Do 3sσ and 4fπ cross in NB¹¹⁺?

An electron in ℝ³ has H = −½Δ − 7/r_A − 5/r_B in atomic units, with A and B fixed R apart. In ξ = (r_A+r_B)/R and η = (r_B−r_A)/R, the level 3sσ has axial angular momentum m = 0, 2 nodes in ξ and no node in η, and 4fπ has m = 1, no node in ξ and 2 nodes in η (the names are those of the united atom). Are their energies E(R) ever equal?

Bounds are rounded outwards (lower ones down, upper ones up). The column "apart by at least" and the percentage come from the printed bounds.

3sσ starts from charge 12's 3s as −8 + (1120/9)R². At large R, 3sσ becomes A's n = 3 parabolic state with n₁ = 2, n₂ = 0, at −49/18. There it is about −49/18 − 5/R + 45/(7R²).
4fπ starts from charge 12's 4f as −9/2 − (3/8)R². 2pπ, 3dπ and 4fπ never cross, so at large R they end at −49/8 (n = 2 on A), −25/8 (n = 2 on B) and −49/18 (n = 3 on A), 4fπ with parabolic numbers n₁ = 0, n₂ = 1. There it is about −49/18 − 5/R − 45/(14R²).
These series put 3sσ lower at small R and 4fπ lower at large R.

With E = −2p²/R², 2r_Ar_B(H−E) is the sum of X = −∂(ξ²−1)∂ + m²/(ξ²−1) + p²(ξ²−1) − 12Rξ on ξ > 1 and Y = −∂(1−η²)∂ + m²/(1−η²) + p²(1−η²) − 2Rη on |η| < 1. 3sσ pairs X's third eigenvalue α with Y's lowest β, and 4fπ the lowest with the third. As α + β grows with p and vanishes at the level, a level is above a trial energy exactly when its α + β > 0 there. On Laguerre and Legendre series, X and Y are diagonal plus a sum of squares. Dropping the squares beyond a cut gives exact floors under α and β, and zeroing the coefficients beyond it gives ceilings.
At R = 1 and p = 1.57, 3sσ has α ≤ −1.1 and β ≤ 0.8, so α + β ≤ −0.3; 4fπ has α ≥ −13.14 and β ≥ 13.35, so α + β ≥ 0.21. So 3sσ < −2(1.57/1)² < 4fπ.
At R = 1.5 and p = 2.3, 3sσ has α ≥ −0.7 and β ≥ 1.2, so α + β ≥ 0.5; 4fπ has α ≤ −15.9 and β ≤ 15.0, so α + β ≤ −0.9. So 4fπ < −2(2.3/1.5)² < 3sσ.
Hence they cross between 1 and 1.5. At 1.5, cuts at N Laguerre and L Legendre terms give:
N | L | 4fπ | 3sσ | apart by at least | time
4 | 4 | [−6.11, −5.00] | [−4.64, −4.57] | 0.36 | 10 ms
4 | 6 | [−5.055, −5.047] | [−4.582, −4.581] | 0.465 | 10 ms

Bisecting [1, 1.5], with cuts that enclose each level to 1/30 of their difference before rounding:
R | 3sσ | 4fπ | lower | N, L (each the larger of the two levels')
1.2 | [−4.85, −4.83] | [−4.95, −4.94] | 4fπ | 4, 6
1.1 | [−4.947, −4.944] | [−4.899, −4.897] | 3sσ | 4, 6
1.15 | [−4.892, −4.890] | [−4.923, −4.922] | 4fπ | 4, 7
1.12 | [−4.924, −4.922] | [−4.908, −4.907] | 3sσ | 4, 7
1.14 | [−4.902, −4.901] | [−4.918, −4.917] | 4fπ | 4, 7
1.13 | [−4.912412, −4.912410] | [−4.912361, −4.912360] | 3sσ | 6, 8
1.135 | [−4.9071, −4.9070] | [−4.9149, −4.9148] | 4fπ | 5, 7
1.132 | [−4.9104, −4.9102] | [−4.9134, −4.9133] | 4fπ | 5, 7
A crossing lies in [1.13, 1.132], a range of 0.18%. The product RE falls as R grows, by the virial theorem, so the energy there is between 1.132×(−4.9103)/1.13 ≥ −4.919 and 1.13×(−4.9124)/1.132 ≤ −4.903, using long cuts for 3sσ's floor at 1.132 and its ceiling at 1.13.

There, uncertified, 3sσ has kinetic energy 3.70, ⟨ξ⟩ = 2.22 and ⟨η⟩ = 0.66 in its eigenfunctions of X and Y, and 4fπ has 5.47, 2.06 and −0.04, so the slopes differ by 1.77/1.13 ≈ 1.6.

Since RE falls, on a stretch [x, y] the difference 3sσ − 4fπ is at least (y × 3sσ's floor at y − x × 4fπ's ceiling at x)/y:
on [2.42, 3], (2.42×4.92 − 3×3.9)/3 ≥ 0.0688;
on [2.02, 2.42], (2.02×5.04 − 2.42×4.09)/2.42 ≥ 0.116;
on [1.75, 2.02], (1.75×5.07 − 2.02×4.27)/2.02 ≥ 0.122;
on [1.57, 1.75], (1.57×5.06 − 1.75×4.42)/1.75 ≥ 0.119;
on [1.5, 1.57], (1.5×5.04 − 1.57×4.54)/1.57 ≥ 0.275.
That excludes a crossing from 1.5 to 3.